Ground-state phase diagram of the Ising model on the checkerboard lattice

The infinite checkerboard lattice consists of the integer points (x, y) with x + y odd, with metric R² = x² + y². Only symmetries that also keep the grid of points with x and y both even count. Each site has a spin σ = ±1, and H = Σ J σᵢσⱼ, counting each pair once, with couplings labelled by symmetry class.

class | R² | example | pairs per site
1 | 2 | (1,0) to (0,1) | 2
2 | 4 | (−1,0) to (1,0) | 1
5′ | 16 | (0,1) to (4,1) | 1

Bound the ground-state energy per site, E₀, for all real J₁, J₂ and J₅′.

With spatial averages C = ⟨σᵢσⱼ⟩, the energy per site is E = 2J₁C₁ + J₂C₂ + J₅′C₅′. An inequality that holds in every state of a small cluster can be averaged over all the cluster's symmetry images. That makes it a linear constraint on these moments in any configuration, periodic or not. Below, a, b, c, … are the values on a cluster's sites, in order, and brackets give the classes of their pairs.

On the right triangle a (−1,0), b (1,0), c (0,1) [ac, bc in class 1; ab in 2], ⟨(a+b−c)²⟩ = 3 − 4C₁ + 2C₂ ≥ 1, as the sum is odd, so L₁ = 1 − 2C₁ + C₂ ≥ 0.
On the sites of L₁, (a+b+c)² ≥ 1 gives L₂ = 1 + 2C₁ + C₂ ≥ 0.
On the 4-site cluster a (4,1), b (3,0), c (1,0), d (0,1) [ab, cd in 1; bc in 2; da in 5′], one of a = b, b = c, c = d, d ≠ a must fail. Their failure rates obey 2(1 − C₁)/2 + (1 − C₂)/2 + (1 + C₅′)/2 ≥ 1, or L₃ = 2 − 2C₁ − C₂ + C₅′ ≥ 0.
On a (3,0), b (1,0), c (0,1), d (4,1) [bc, da in 1; ab in 2; cd in 5′], one of a = b, b ≠ c, c ≠ d, d ≠ a must fail. Their failure rates obey (1 − C₂)/2 + 2(1 + C₁)/2 + (1 + C₅′)/2 ≥ 1, or L₄ = 2 + 2C₁ − C₂ + C₅′ ≥ 0.

These, with the obvious 1 − C₂ ≥ 0, 1 + C₅′ ≥ 0 and 1 − C₅′ ≥ 0, enclose a polytope with 7 vertices. As E is linear, its least value at a vertex bounds E₀ from below.

vertex | k with Lₖ = 0 | C₁ | C₂ | C₅′ | E
I | 1, 3 | 1 | 1 | 1 | 2J₁ + J₂ + J₅′
II | 2, 4 | −1 | 1 | 1 | J₂ + J₅′ − 2J₁
III | 1, 2 | 0 | −1 | 1 | J₅′ − J₂
IV | 1, 3 | 1/2 | 0 | −1 | J₁ − J₅′
V | 2, 4 | −1/2 | 0 | −1 | −J₁ − J₅′
VI | 3, 4 | 0 | 1 | −1 | J₂ − J₅′
VII | 1, 2 | 0 | −1 | −1 | −J₂ − J₅′

Periodic structures realize these:
I: σ = +1 everywhere.
II: σ = −1 only where x ≡ 0 mod 2 (2-site cell).
III: σ = −1 only where x + y ≡ 1 mod 4 (4-site √2×√2 cell).
IV: σ = −1 only where x − y ≡ 1, 3 mod 8 (8-site cell).
V: σ = −1 only where 3x + y ≡ 1, 3 mod 8 (8-site cell).
VI: σ = −1 only at (−1,−2), (1,−2), (3,−2), (5,−2), (−2,−1), (0,−1), (−1,0), (1,0), (3,0), (5,0), (−2,1), (0,1), (−2,3), (0,3), (−2,5), (0,5), with periods (8,0), (0,8) (32-site 4×4 cell).
VII: σ = −1 only at (−1,−2), (3,−2), (−2,−1), (4,−1), (1,0), (5,0), (0,1), (2,1), (1,2), (5,2), (−2,3), (4,3), (−1,4), (3,4), (0,5), (2,5), with periods (8,0), (0,8) (32-site 4×4 cell).

As all 7 are realized, the bound is always exact. A realized vertex is a ground state wherever no adjacent vertex (in brackets) is lower:
I: J₁ ≤ 0 (II), J₁ + J₂ ≤ 0 (III), J₁ + J₂ + 2J₅′ ≤ 0 (IV), J₁ + J₅′ ≤ 0 (VI).
II: J₁ ≥ 0 (I), J₁ ≥ J₂ (III), J₁ ≥ J₂ + 2J₅′ (V), J₁ ≥ J₅′ (VI).
III: J₁ + J₂ ≥ 0 (I), J₂ ≥ J₁ (II), J₅′ ≤ 0 (VII).
IV: J₁ + J₂ + 2J₅′ ≥ 0 (I), J₂ ≥ J₁ (VI), J₁ + J₂ ≤ 0 (VII).
V: J₂ + 2J₅′ ≥ J₁ (II), J₁ + J₂ ≥ 0 (VI), J₁ ≥ J₂ (VII).
VI: J₁ + J₅′ ≥ 0 (I), J₅′ ≥ J₁ (II), J₁ ≥ J₂ (IV), J₁ + J₂ ≤ 0 (V).
VII: J₅′ ≥ 0 (III), J₁ + J₂ ≥ 0 (IV), J₂ ≥ J₁ (V).

The last table starts from the box in which each moment has its own range, and admits the Lₖ by cluster size. It counts the region's vertices and those that a structure realizes. The searches whose results were kept took 0.3 s.

inequalities | vertices | realized | relative volume
none | 8 | 2 | 2.40
up to 3 sites | 6 | 4 | 1.20
up to 4 sites | 7 | 7 | 1.00